How a Zeeman field on C3 polarizes the rest of phospholide

Phospholide, C₄H₄P⁻, is the planar ring P–CH–CH–CH–CH, numbered 1 to 5 in that order. The ring atoms lie on a circle in the yz plane, with z pointing from its centre to P1 and numbers increasing from +z towards +y, and outside bonds are radial. Its bonds, and their symmetric copies, are P1–C2 = 1.77, C2–C3 = 1.41, C3–C4 = 1.41 and C–H = 1.09 Å. Ĥ is the Coulomb Hamiltonian of 6 π electrons (38 more are frozen) in 5 orbitals: π₁² π₂² π₃² of Hartree–Fock (RHF) in cc-pVDZ, and the 2 virtual π combinations closest to the STO-3G space. Its rounded integrals define a finite-basis problem, not the continuum one. Energies are in Eh, with totals counted from E(RHF) = −494.510 Eh. The Fock levels are π₁ −0.271 (26% each on C3 and C4), π₂ −0.097 (37% each on C2 and C5), π₃ −0.058 (55% on P1), π₄ 0.465 (32% on P1) and π₅ 0.565 (37% each on C3 and C4). Percentages are uncertified weights of orbitals on atoms and, below, of vectors in excitations i → a of the RHF determinant (only the largest are listed).

ψ is the lowest of 28 ¹A₁ states (in C₂v), with energy E₀. Let O_b be the π spin S_z on atom b, in Löwdin-orthogonalized projections of the valence STO-3G functions. Adding −εO_a to Ĥ, where a is C3, changes ⟨O_b⟩ by εR_b to first order. Bound R_b, first when b is P1. Bounds are rounded outwards. Widths are taken from the printed bounds; other table entries, intermediate steps and diagnostics use unrounded values.

As an exception, the self-response's ratio to the uncoupled one comes from the printed numbers. Its range is rounded outwards.

R_b = 2⟨f|K⁻¹|g⟩, where K = Ĥ − E₀, and f and g are O_aψ and O_bψ, both triplets. An untimed diagonalization, then verified, supplies ψ and the gap in K ⪰ Δ for each symmetry in which f has a part:
symmetry | states | lowest state | Δ | f consists of | ‖f‖ | ‖g‖ | ⟨f, g⟩
³A₁ | 21 | 94% π₃ → π₄ | 0.234 | 64% π₂ → π₅ and 21% π₁ → π₄ | 0.2049 | 0.355 | −0.0071
³B₂ | 24 | 89% π₂ → π₄ | 0.231 | 52% π₁ → π₅ and 37% π₃ → π₅ | 0.3268 | 0 | 0

For any x and y, with residuals r = f − Kx and s = g − Ky, J = ⟨f, y⟩ + ⟨x, s⟩ is off by ⟨r|K⁻¹|s⟩. As ‖2K⁻¹ − 1/Δ‖ ≤ 1/Δ, R_b lies in 2J + (⟨r, s⟩ ± ‖r‖‖s‖)/Δ, summed over symmetries (Barnsley–Robinson). With x = y = 0 this is (−0.007142 ± 0.2049×0.3550)/0.234 ≈ [−0.35, 0.29]. Taking x = f/ω, with f's mean excitation energy ω = 0.302 and 0.324, and y likewise, gives −0.0854 + (−0.0008472 ± 0.04288×0.1018)/0.234 ≈ [−0.108, −0.070]. Later rows make J stationary in larger spaces: the span of O_cψ over all atoms c, or excitations of the determinant. Widths are relative to the uncertified R_b = −0.0901.
x and y | dimension | ms | 2J | centre shift | ± | R_b | relative width | R_a
x = y = 0 | 0 | 1 | 0 | −0.031 | 0.311 | [−0.35, 0.29] | 710% | [0.00, 1.29]
x ∝ f, y ∝ g | 2 | 4 | −0.0854 | −0.0036 | 0.0187 | [−0.108, −0.070] | 42% | [0.93, 1.05]
span of all O_cψ | 4 | 2 | −0.0854 | −0.0061 | 0.0178 | [−0.110, −0.073] | 41% | [0.94, 1.05]
singles | 6 | 2 | −0.059 | −0.037 | 0.137 | [−0.24, 0.05] | 322% | [0.86, 1.35]
up to doubles | 24 | 2 | −0.091 | 0.002 | 0.081 | [−0.17, 0.00] | 189% | [0.90, 1.28]
up to triples | 42 | 2 | −0.090163 | 0.000064 | 0.000064 | [−0.09017, −0.09003] | 0.16% | [0.99030, 0.99103]

Pooling the symmetries, with one gap and total norms, would make the doubles' interval 2.4 times as wide. The 4 vectors made from the correlated ψ give an interval 4.6 times narrower than the 24 excitations of the determinant.

For all atoms, beside the uncertified sum over uncoupled RHF orbitals:
b | bonds from C3 | ⟨f, g⟩ | uncoupled | x ∝ f, y ∝ g | span of all O_cψ | up to triples | first of all the trial spaces to fix the sign
C3 | 0 | 0.1488 | 0.351 | [0.93, 1.05] | [0.94, 1.05] | [0.99030, 0.99103] | x ∝ f, y ∝ g
C2 | 1 | −0.0810 | −0.166 | [−0.636, −0.537] | [−0.633, −0.538] | [−0.5847, −0.5833] | x ∝ f, y ∝ g
C4 | 1 | −0.0648 | −0.122 | [−0.48, −0.36] | [−0.48, −0.37] | [−0.42119, −0.42046] | x ∝ f, y ∝ g
P1 | 2 | −0.0071 | −0.050 | [−0.108, −0.070] | [−0.110, −0.073] | [−0.09017, −0.09003] | x ∝ f, y ∝ g
C5 | 2 | 0.0041 | −0.013 | [0.051, 0.149] | [0.056, 0.150] | [0.1035, 0.1050] | x ∝ f, y ∝ g

Alternation of the sign with the number of bonds provably fails at P1. The uncoupled estimate has the wrong sign at C5. By the best bounds on R_a, the self-response is 2.82 to 2.83 times the uncoupled one.